A one-dimensional complex A₂B₂ with contact forces

The real line holds two bosons A of mass 3 and charge −1 and two bosons B of mass 4 and charge 2. H = Σpᵢ²/2mᵢ + Σgᵢⱼδ(xᵢ − xⱼ) over six pairs (ħ = 1), with the charges' products g(AA) = 1, g(AB) = −2 and g(BB) = 4. Is A₂B₂ stable, and where is the bottom E of its spectrum?

Decimal bounds, including those on the margin of stability, are rounded outwards (lower ones down, upper ones up). Percentages come from the printed bounds.

A pair of reduced mass μ has the cusp exp(−κ|x|), with κ = −μg: κ(AA) = −1 × 3/2 = −3/2, κ(AB) = 2 × 12/7 = 24/7 and κ(BB) = −4 × 2 = −8. So AB is bound at −½ × 24/7 × 2 = −24/7.

Hall–Post: the internal kinetic energy is the sum of the pairs' relative ones with weights (mᵢ + mⱼ)/14, and each weight divides that pair's energy. Dropping the AA and BB repulsion leaves E ≥ −4 × (24/7)/(1/2) = −192/7 ≥ −27.4286.

Barta: E is at least the least Hψ/ψ of any positive ψ. The product ψ of the six cusps cancels every δ, and decays in each gap at the rate a = Σκ of the pairs spanning it. With vᵢ = −∂ᵢ ln ψ/mᵢ, the four orderings up to reflection have
ordering | a | v | Hψ/ψ = −Σ½mv²
AABB | 75/14, 96/7, −8/7 | −25/14, −39/14, 26/7, −2/7 | −1875/392 − 4563/392 − 1352/49 − 8/49 = −1237/28
ABAB | 75/14, −37/14, −8/7 | −25/14, 2, −1/2, −2/7 | −1875/392 − 8 − 3/8 − 8/49 = −373/28
ABBA | 75/14, −37/14, 75/14 | −25/14, 2, −2, 25/14 | −1875/392 − 8 − 8 − 1875/392 = −5011/196
BAAB | −8/7, −37/14, −8/7 | 2/7, 1/2, −1/2, −2/7 | −8/49 − 3/8 − 3/8 − 8/49 = −211/196
The least value, in AABB, proves E ≥ −1237/28 ≥ −44.1786. The rate between AB and AB is −37/14, so ψ is not normalizable and is no trial state.

The v need not be a gradient. Squaring ∂ᵢ + mᵢvᵢ proves E ≥ −max Σ½mv² whenever the separation speeds of two neighbours, before and after their exchange, add up to at least −2g: −2 for AA, 4 for AB and −8 for BB. The optimum rounds to this, with v reversed and negated in mirror images.
ordering | v | Σ½mv²
AABB | −0.71, −1.71, 1.82, 0 | 11.7671
ABAB | −2.08, −0.24, 0.23, 1.61 | 11.86835
ABBA | −1.5, 1.12, −1.13, 1.49 | 11.76775
BAAB | −1.66, 0.5, −0.5, 1.66 | 11.7724
In ABAB, for instance, AB has 1.84 + 2.16 = 4 with BAAB, BA has 0.47 + 3.53 = 4 with AABB and AB has 1.38 + 2.62 = 4 with ABBA. Hence E ≥ −11.86835.

For an upper bound, let the rate in a gap depend freely on the two groups that it separates: a = 4.9 for A–AB₂, 3.7 for B–A₂B, 11.5 for A₂–B₂ and 2.2 for AB–AB.
ordering | probability, rounded to sum to 1 | v | Σ½mv² | contacts Σga
AABB | 0.0858 | −49/30, −2.2, 1.95, 0.925 | 20.58 | 4.9 − 23 + 14.8 = −3.3
ABAB | 0.4482 | −49/30, 0.675, −0.5, 0.925 | 6.999 | −9.8 − 4.4 − 7.4 = −21.6
ABBA | 0.1692 | −49/30, 0.675, −0.675, 49/30 | 9.826 | −9.8 + 8.8 − 9.8 = −10.8
BAAB | 0.2968 | −0.925, 0.5, −0.5, 0.925 | 4.173 | −7.4 + 2.2 − 7.4 = −12.6
The unrounded entries give E ≤ −7.7290, and sums of 3, 8 and 24 such functions, with identical particles told apart and then symmetrized, give −8.1729, −8.5514 and −8.6189 (0.81 s).

Against E ≤ −8.6189, relative gaps are 218% for Hall–Post, 413% for Barta and 37% for the unrounded v, whose bound is −11.7999 (8 ms). Dropping the AA repulsion lowers that to −13.703. Dropping the BB repulsion lowers that to −14.746. Uncertified, the optimum's multipliers (and the trial state) give probability 0.316 (0.460) to ABAB, 0.148 (0.233) to BAAB and 0.226 (0.156) to ABBA, the trial state's three likeliest orderings, while ⟨δ⟩ is 1.42 (1.33) for AA, 3.13 (2.58) for AB and under 0.01 (0.50) for BB.

The same bound on the fragments gives thresholds of −48/7 for AB + AB, at least −6.4083 for A + AB₂, at least −5.9816 for B + A₂B and 0 for A₂ + B₂. So A₂B₂ is stable, by at least 1.7617 and at most 4.9428, against AB + AB.